The best order of 8 unequal parallel dipoles in a linear harmonic trap

8 classical particles move on the x axis: 2 of kind A (moment q = 1, trap energy x²), 2 of kind B (moment q = 2, trap energy x²), 3 of kind C (moment q = 3, trap energy x²) and 1 of kind D (moment q = 4, trap energy 0.5x²). A pair at distance r adds qq′/r³. Find the order in the ground state, and enclose its energy E₀.

Bounds, including the cost of other orders, are rounded outwards (lower ones down, upper ones up), and the closest rival's energy down and its slack up. Percentages come from the printed bounds.

Clusters first. Write each trap energy as kx²/2. The k total 15, so Lagrange's identity bounds the trap energy below by Σ_pairs kk′r²/30, and each pair can be minimized alone.
pair | number | energy | best r | minimum
AA | 1 | (2/15)r² + 1/r³ | 1.623 | 0.5851
AB | 4 | (2/15)r² + 2/r³ | 1.864 | 0.7721
AC | 6 | (2/15)r² + 3/r³ | 2.021 | 0.9080
AD | 2 | (1/15)r² + 4/r³ | 2.46 | 0.6721
BB | 1 | (2/15)r² + 4/r³ | 2.141 | 1.0188
BC | 6 | (2/15)r² + 6/r³ | 2.322 | 1.1981
BD | 2 | (1/15)r² + 8/r³ | 2.825 | 0.8869
CC | 3 | (2/15)r² + 9/r³ | 2.518 | 1.4091
CD | 3 | (1/15)r² + 12/r³ | 3.064 | 1.0430
So E₀ ≥ 27.80. The sum of a triple's three such pair energies has the minimum (certified as below) AAB 2.707 (×2), AAC 2.987 (×3), AAD 2.261 (×1), BAB 3.129 (×2), BAC 3.435 (×12), BAD 2.623 (×4), CAC 3.761 (×6), CAD 2.888 (×6), BBC 4.410 (×3), BBD 3.356 (×1), CBC 4.802 (×6), CBD 3.673 (×6), CCC 5.582 (×1), CCD 4.263 (×3). Each pair lies in 6 triples, and dividing the total by 6 gives E₀ ≥ 33.38. The 70 clusters of 4, divided by 15, give 39.67. The 56 clusters of 5, divided by 20, give 45.76.

In a fixed order each pair energy is convex in x′ − x, so it lies above its tangent at trial positions, a constant force 3qq′/r⁴. The particles then decouple. With G the net force on one from the others, minimizing kx²/2 − Gx gives E ≥ E_trial − Σ (kx − G)²/(2k) for that whole order. Take CCBAABCD at −3.582, −2.161, −1.004, −0.145, 0.58, 1.453, 2.66, 4.399. For each later particle, a row gives the distance, the pair energy and the force on that particle.
C₁ | 1.421, 3.13661, 6.622 | 2.578, 0.35019, 0.4075 | 3.437, 0.07389, 0.0645 | 4.162, 0.04161, 0.03 | 5.035, 0.04701, 0.028 | 6.242, 0.03701, 0.0178 | 7.981, 0.02361, 0.0089
C₂ | 1.157, 3.87392, 10.0447 | 2.016, 0.36614, 0.5449 | 2.741, 0.14568, 0.1594 | 3.614, 0.12711, 0.1055 | 4.821, 0.08032, 0.05 | 6.56, 0.04251, 0.0194
B₃ | 0.859, 3.15537, 11.0199 | 1.584, 0.50323, 0.9531 | 2.457, 0.26968, 0.3293 | 3.664, 0.12198, 0.0999 | 5.403, 0.05072, 0.0282
A₄ | 0.725, 2.62413, 10.8585 | 1.598, 0.49012, 0.9201 | 2.805, 0.13593, 0.1454 | 4.544, 0.04263, 0.0281
A₅ | 0.873, 3.00599, 10.3299 | 2.08, 0.33337, 0.4808 | 3.819, 0.07181, 0.0564
B₆ | 1.207, 3.41216, 8.4809 | 2.946, 0.31289, 0.3186
C₇ | 1.739, 2.28183, 3.9364
particle | G | kx | slack
C₁ | −7.1787 | −7.164 | 5.4×10⁻⁵
C₂ | −4.3019 | −4.322 | 0.00010
B₃ | −1.9782 | −2.008 | 0.00022
A₄ | −0.3228 | −0.29 | 0.00027
A₅ | 1.1339 | 1.16 | 0.00017
B₆ | 2.9133 | 2.906 | 1.3×10⁻⁵
C₇ | 5.3384 | 5.32 | 8.5×10⁻⁵
D₈ | 4.396 | 4.399 | 4.5×10⁻⁶
The rows' pair energies sum to 3.70993 + 4.63568 + 4.10098 + 3.29281 + 3.41117 + 3.72505 + 2.28183, and the trap adds 37.72850. The minimum for CCBAABCD is therefore in [62.8850, 62.8860].

trial for CCBAABCD | lower | upper | gap/E₀
equal spacing 1.1 from −3.55, matched to the equilibrium | −382 | 75 | 727%
equilibrium rounded to 0.1 | 55.9 | 63.1 | 11%
equilibrium rounded to 0.01 | 62.59 | 62.89 | 0.48%
equilibrium rounded to 0.001 | 62.88502 | 62.88595 | 0.0015%
Measured from the final upper bound, the cluster bounds leave 56%, 47%, 37% and 27%.

The closest rival, CCABABCD, taken at −3.532, −2.108, −1.107, −0.245, 0.607, 1.483, 2.69, 4.426, has the unbalanced forces −0.003, −0.021, 0.034, −0.02, −0.007, 0.038, −0.03, 0.006, so it can't go below its energy less its slack, 63.010 − 0.002 = 63.008. Certifying all 840 orders (up to reflection) at their equilibria, in interval arithmetic, took 1.3 s. The table has the lowest 14 and the highest two.
rank | order | spacings | E, at least
1 | CCBAABCD | 1.42, 1.16, 0.86, 0.72, 0.87, 1.21, 1.74 | 62.88591
2 | CCABABCD | 1.42, 1.00, 0.86, 0.85, 0.88, 1.21, 1.74 | 63.010
3 | CCAABBCD | 1.43, 1.00, 0.73, 0.85, 1.02, 1.21, 1.73 | 63.086
4 | CCBABACD | 1.42, 1.16, 0.86, 0.85, 0.87, 1.05, 1.74 | 63.306
5 | CBBAACCD | 1.31, 1.05, 0.86, 0.73, 0.96, 1.32, 1.74 | 63.311
6 | CBCAABCD | 1.31, 1.15, 0.95, 0.73, 0.87, 1.21, 1.74 | 63.453
7 | CCABBACD | 1.42, 1.00, 0.86, 0.99, 0.87, 1.05, 1.74 | 63.606
8 | CBABACCD | 1.31, 0.91, 0.86, 0.85, 0.96, 1.32, 1.73 | 63.618
9 | CCBBAACD | 1.42, 1.16, 1.00, 0.85, 0.75, 1.04, 1.74 | 63.643
10 | CCBAACBD | 1.42, 1.16, 0.86, 0.73, 0.96, 1.20, 1.61 | 63.701
11 | CCABACBD | 1.42, 1.00, 0.86, 0.85, 0.97, 1.20, 1.60 | 63.860
12 | CBAABCCD | 1.31, 0.90, 0.73, 0.85, 1.12, 1.32, 1.73 | 63.885
13 | CBACABCD | 1.31, 0.91, 0.95, 0.94, 0.88, 1.20, 1.73 | 63.89
14 | CBCABACD | 1.30, 1.15, 0.95, 0.85, 0.87, 1.05, 1.74 | 63.90
839 | ABBCDCCA | 0.96, 1.02, 1.06, 1.23, 1.24, 1.22, 1.04 | 89.45
840 | ABCCDCBA | 0.96, 1.11, 1.17, 1.23, 1.23, 1.10, 0.96 | 90.50
The first equilibrium's energy is at most 62.88592. So 62.88591 ≤ E₀ ≤ 62.88592, and the ground state is CCBAABCD. Any inequivalent order costs at least 0.12 more, about 0.19% of E₀.